Density-matrix conditions for a seven-site cluster with 12 bonds in the Hubbard model

The seven sites have one orbital each, and the 12 bonds are 1–2–3–4–5, 1–3, 1–5, 1–6, 2–4, 2–5, 2–6, 2–7 and 4–6. The Hamiltonian is H = −t Σ hᵢⱼ + U Σ nᵢ↑nᵢ↓, where hᵢⱼ = Σσ (c†ᵢσ cⱼσ + h.c.) hops along a bond. Here t = 1 and U = 4, so energies are in units of t.

We bound E₀, the lowest energy of this finite lattice model with six electrons and any spin, by minimizing ⟨H⟩ under conditions that every two-electron density matrix obeys. The dual solutions are verified in interval arithmetic.

Bounds are rounded outwards (lower ones down, upper ones up). Gaps, gains and their percentages come from the printed numbers, and those marked ≤ are rounded up.

The one-electron levels are −3.837, −0.367, 0 (three times), 1.708 and 2.496, so six free electrons leave an open shell, with two in the three orbitals at 0. The best determinant found, which breaks spin symmetry with |n↑ − n↓| up to 0.89, gives E₀ ≤ −5.788 and a Lanczos vector of spin 1 over 1225 determinants gives E₀ ≤ −6.105, a correlation energy of 0.317.

Averaged over spin rotations and the 12 permutations of the sites that preserve H, the one- and two-electron density matrices have 159 distinct entries, which fix ⟨H⟩ and are tied by ⟨Σnᵢ⟩ = 6 and ⟨c†c(Σnᵢ − 6)⟩ = 0. Condition D asks for ⟨A†A⟩ ≥ 0 for every combination A of products cc, which gives blocks of 28 singlet and 21 triplet pairs. Alone, it lets all 15 electron pairs take the ground state of two electrons with the one-body terms divided by 5. That energy is at least −1.3081 for a singlet and −0.8408 for a triplet, so E₀ ≥ 15×(−1.3081) = −19.6215. This puts 5.49 electrons in one orbital.

Q does the same for c†c†, and G for c†c less a constant, with 49 charge and 49 spin operators. T1 and T2 ask for ⟨A†A + AA†⟩ ≥ 0 with A made of ccc or of c†cc, in which three-electron terms cancel; T2 has 343 spin-½ and 147 spin-3/2 operators. Symmetry splits the blocks further.

conditions | largest block | seconds | E₀ ≥ | gap/correlation energy
DQ | 17 | 0.09 | −6.893 | 249%
DG | 27 | 0.1 | −6.437 | 105%
DQG | 27 | 0.2 | −6.416 | 98%
DQG + T1 | 50 | 0.3 | −6.258 | 48%
DQG + T2 terms within a bond | 41 | 0.3 | −6.414 | 97%
DQG + T2 terms on any two sites | 71 | 0.3 | −6.385 | 88%
DQG + T1 + T2 | 155 | 1.4 | −6.193 | 28%

The optima found violate the missing conditions by these lowest eigenvalues, for A with a unit vector of coefficients over distinct products of spin orbitals.

optimum | Q (singlet, triplet) | G (charge, spin) | T1 (spin ½, 3/2) | T2 (spin ½, 3/2)
D | −1.8, −1.8 | −1.3, −11 | −1.9, −1.9 | −11, −11
DQ | imposed | −0.39, −0.13 | −0.17, −0.041 | −0.40, −0.18
DG | −0.045, ≥ 0 | imposed | −0.077, −0.012 | −0.11, −0.030
DQG | imposed | imposed | −0.028, −0.015 | −0.056, −0.032
DQG + T1 | imposed | imposed | imposed | −0.022, −0.018

A most violated T2 operator at the DQG optimum has 6%, 68% and 26% of its weight on one, two and three sites. Of the 0.223 that T1 and T2 gain together, T1 alone brings 71% and T2 within bonds 1%. Taking one block out of DQG lowers its unrounded bound by 0.363 for D's singlets, 0.242 for G's spin block, 0.062 for G's charge block, 0.021 for Q's singlets and 0.012 for D's triplets, and by under 0.001 for Q's triplets. Some of the uncertified optimal moments compare with the symmetry-averaged trial state's as follows.

moment | DQ | DQG | all five | trial state
⟨n₁⟩ | 0.856 | 0.862 | 0.859 | 0.861
⟨n₂⟩ | 0.712 | 0.683 | 0.660 | 0.622
⟨n₃⟩ | 0.887 | 0.898 | 0.908 | 0.917
⟨n₇⟩ | 0.915 | 0.898 | 0.899 | 0.904
⟨n₁↑n₁↓⟩ | 0.021 | 0.041 | 0.052 | 0.059
⟨n₂↑n₂↓⟩ | 0.025 | 0.046 | 0.058 | 0.060
⟨n₃↑n₃↓⟩ | 0.018 | 0.033 | 0.044 | 0.050
⟨n₇↑n₇↓⟩ | 0.010 | 0.011 | 0.010 | 0.007
⟨h₁₂⟩ | 0.700 | 0.731 | 0.761 | 0.791
⟨h₁₃⟩ | 0.565 | 0.544 | 0.543 | 0.542
⟨h₂₃⟩ | 0.606 | 0.638 | 0.648 | 0.659
⟨h₂₇⟩ | 0.811 | 0.731 | 0.687 | 0.634
⟨S₁·S₂⟩ | −0.143 | −0.100 | −0.090 | −0.079
⟨S₁·S₃⟩ | −0.241 | −0.180 | −0.195 | −0.251
⟨S₂·S₃⟩ | −0.141 | −0.087 | −0.072 | −0.055
⟨S₂·S₇⟩ | −0.278 | −0.130 | −0.093 | −0.048
natural occupation 2 | 1.094 | 1.015 | 1.002 | 1.000
natural occupation 3 | 0.952 | 0.995 | 0.988 | 1.000
natural occupation 4 | 0.936 | 0.968 | 0.984 | 1.000
natural occupation 5 | 0.936 | 0.968 | 0.984 | 0.993

As the electron number N varies, the first three rungs give these lower bounds.

N | best determinant | trial spin | E₀ ≤ | DQ | DG | DQG | last gap/correlation energy
2 | −6.97884 | 0 | −7.16249 | −7.16250 | −7.16250 | −7.16250 | ≤0.01%
3 | −7.173 | 1/2 | −7.389 | −7.645 | −7.433 | −7.414 | 12%
4 | −6.779 | 0 | −7.064 | −7.587 | −7.232 | −7.227 | 57%
5 | −6.347 | 3/2 | −6.618 | −7.391 | −6.944 | −6.934 | 117%
6 | −5.788 | 1 | −6.105 | −6.893 | −6.437 | −6.416 | 98%
7 | −3.985 | 1/2 | −4.479 | −5.476 | −4.943 | −4.788 | 63%
8 | −0.801 | 1 | −1.442 | −2.711 | −2.532 | −1.991 | 86%